Stacking of close-packed layers, with J₁, J₂, J₃ and J₅

An infinite stack of close-packed layers has each layer in position A, B or C, unlike the one below. Let σᵢ = +1 if the step to layer i is A→B, B→C or C→A, and −1 otherwise. The energy is the sum over i of w = −J₁σᵢ₋₁σᵢ − J₂σᵢ₋₂σᵢ − J₃σᵢ₋₃σᵢ − J₅σᵢ₋₅σᵢ. Bound the least energy per layer, E₀, over all sequences, for (J₁, J₂, J₃, J₅) = (−3, −4, 5, 4) and (4, −2, −7, −8).

Call a layer h if its two neighbours have the same position, and c otherwise. Then σ changes sign exactly at the h layers, so the letters fix every term. A sequence is a walk v → v′ on 16 states, the last four symbols, and w(x) is the cost of appending x. For any function u, u(v′) − u(v) telescopes, so E₀ ≥ min [w + u(v′) − u(v)] over all steps. Any cycle's mean cost is an upper bound, and the best u reaches the minimum mean cycle.

For (−3, −4, 5, 4), no step is cheaper than appending h to cchc, so E₀ ≥ −3 − 4 − 5 − 4 = −16. Let fₖ(v) = min [w + fₖ₋₁(v′)], with f₀ = 0, be the least cost of k steps from v.

v | w(c) | w(h) | f₁ | f₂ | f₃ | f₄ | f₅ | f₆
cccc | −2 | 2 | −2 | −6 | −16 | −24 | −32 | −34
ccch | 8 | −8 | −8 | −18 | −26 | −34 | −36 | −44
cchc | 16 | −16 | −16 | −16 | −24 | −26 | −34 | −40
cchh | −10 | 10 | −10 | −18 | −26 | −28 | −36 | −44
chcc | 6 | −6 | −6 | −6 | −22 | −24 | −32 | −34
chch | 0 | 0 | 0 | −8 | −10 | −18 | −24 | −30
chhc | 8 | −8 | −8 | −16 | −18 | −26 | −34 | −40
chhh | −2 | 2 | −2 | −18 | −26 | −32 | −36 | −44
hccc | 6 | −6 | −6 | −14 | −24 | −32 | −40 | −42
hcch | 0 | 0 | 0 | −16 | −18 | −26 | −28 | −36
hchc | 8 | −8 | −8 | −8 | −16 | −18 | −26 | −32
hchh | −2 | 2 | −2 | −10 | −18 | −24 | −30 | −36
hhcc | −2 | 2 | −2 | −8 | −16 | −26 | −34 | −42
hhch | 8 | −8 | −8 | −10 | −18 | −26 | −32 | −38
hhhc | 16 | −16 | −16 | −24 | −26 | −34 | −42 | −48
hhhh | −10 | 10 | −10 | −26 | −34 | −36 | −44 | −52

Cutting the walk into free pieces of k steps gives E₀ ≥ min fₖ/k = −16, −13, −34/3, −9, −44/5, −26/3. Karp's algorithm finds the cycle (chh) = 9R, which gives E₀ ≤ −6, leaving gaps of 63%, 44%, 33%, 19%, 18%, 17%. Gaps are relative to the full range of the energy per layer, from the minimum to the maximum mean cycle, 16. Take u = min [fₖ + 6k] over k = 0 to 6. Then no excess Δ = w + u(v′) − u(v) + 6 is negative:

v | u | Δ(c) | Δ(h)
cccc | −2 | 4 | 0
ccch | −10 | 14 | 0
cchc | −10 | 28 | 0
cchh | −8 | 0 | 16
chcc | −4 | 6 | 0
chch | 0 | 4 | 6
chhc | −4 | 12 | 0
chhh | −8 | 0 | 0
hccc | −10 | 20 | 0
hcch | −4 | 0 | 2
hchc | −2 | 12 | 0
hchh | 0 | 0 | 0
hhcc | −6 | 0 | 10
hhch | −2 | 14 | 0
hhhc | −12 | 28 | 0
hhhh | −16 | 0 | 16

Δ vanishes along hchh → chhc → hhch → hchh, which repeats (chh), the polytype 9R with layers ABCBCACAB, so E₀ = (J₁ + J₂ − 3J₃ + J₅)/3 = −6. Other cycles, such as (chhh) = 8H and (chhhh) = 15R, have no excess either. In all, 8 steps on 6 states lie on such cycles. The largest eigenvalue of their adjacency matrix is the root 1.3247 of x³ − x − 1, whose logarithm, 0.281, is the residual entropy per layer. Now vary J₃ alone. As E₀ is concave, certificates at the crossings and limits (not shown) prove the whole table.

a ground state | E₀ | range
(cch) = 6H | (3J₃ − 5)/3 | J₃ ≤ −31/3
(cchch) = 15R | (3J₃ − 29)/5 | −31/3 ≤ J₃ ≤ 1
(chhhh) = 15R | (−25 − J₃)/5 | 1 ≤ J₃ ≤ 5
(chh) = 9R | −1 − J₃ | J₃ ≥ 5

For (4, −2, −7, −8), no step is cheaper than appending c to ccch, so E₀ ≥ −4 − 2 − 7 − 8 = −21.

v | w(c) | w(h) | f₁ | f₂ | f₃ | f₄
cccc | 13 | −13 | −13 | −34 | −51 | −54
ccch | −21 | 21 | −21 | −38 | −41 | −44
cchc | −17 | 17 | −17 | −20 | −23 | −38
cchh | 9 | −9 | −9 | −16 | −33 | −46
chcc | −3 | 3 | −3 | −6 | −21 | −40
chch | −5 | 5 | −5 | −6 | −9 | −22
chhc | −1 | 1 | −1 | −20 | −21 | −36
chhh | −7 | 7 | −7 | −24 | −37 | −42
hccc | −3 | 3 | −3 | −18 | −37 | −54
hcch | −5 | 5 | −5 | −22 | −25 | −28
hchc | −1 | 1 | −1 | −4 | −7 | −22
hchh | −7 | 7 | −7 | −8 | −27 | −30
hhcc | 13 | −13 | −13 | −18 | −35 | −38
hhch | −21 | 21 | −21 | −22 | −25 | −28
hhhc | −17 | 17 | −17 | −30 | −35 | −52
hhhh | 9 | −9 | −9 | −18 | −27 | −36

So E₀ ≥ min fₖ/k = −21, −19, −17, −27/2. Karp's algorithm finds the cycle (cccch) = 10H, which gives E₀ ≤ −57/5, leaving gaps of 39%, 31%, 23%, 8.6%. Gaps are relative to the full range, 122/5. Take u = min [fₖ + (57/5)k] over k = 0 to 4. Then no excess Δ = w + u(v′) − u(v) + 57/5 is negative:

v | u | Δ(c) | Δ(h)
cccc | −84/5 | 122/5 | 0
ccch | −76/5 | 0 | 236/5
cchc | −28/5 | 0 | 34
cchh | −2/5 | 104/5 | 0
chcc | 0 | 0 | 72/5
chch | 0 | 32/5 | 82/5
chhc | 0 | 44/5 | 14/5
chhh | −14/5 | 0 | 106/5
hccc | −42/5 | 0 | 38/5
hcch | 0 | 4/5 | 16
hchc | 0 | 52/5 | 62/5
hchh | 0 | 22/5 | 78/5
hhcc | −8/5 | 88/5 | 0
hhch | −48/5 | 0 | 42
hhhc | −36/5 | 0 | 26
hhhh | 0 | 66/5 | 12/5

Δ vanishes along ccch → cchc → chcc → hccc → cccc → ccch, which repeats (cccch), the polytype 10H with layers ABCABCBACB, so E₀ = (J₃ + 5J₅ − 3J₁ − J₂)/5 = −57/5. No other cycle ties. A cheapest fault, …(cccch) ccch (cccch)…, pays 38/5 on hccc → ccch. Now vary J₃ alone.

a ground state | E₀ | range
(h) = 2H | J₃ − 2 | J₃ ≤ −10
(cccch) = 10H | (J₃ − 50)/5 | −10 ≤ J₃ ≤ 2
(chchh) = 10H | (−42 − 3J₃)/5 | 2 ≤ J₃ ≤ 16
(chh) = 9R | −2 − J₃ | J₃ ≥ 16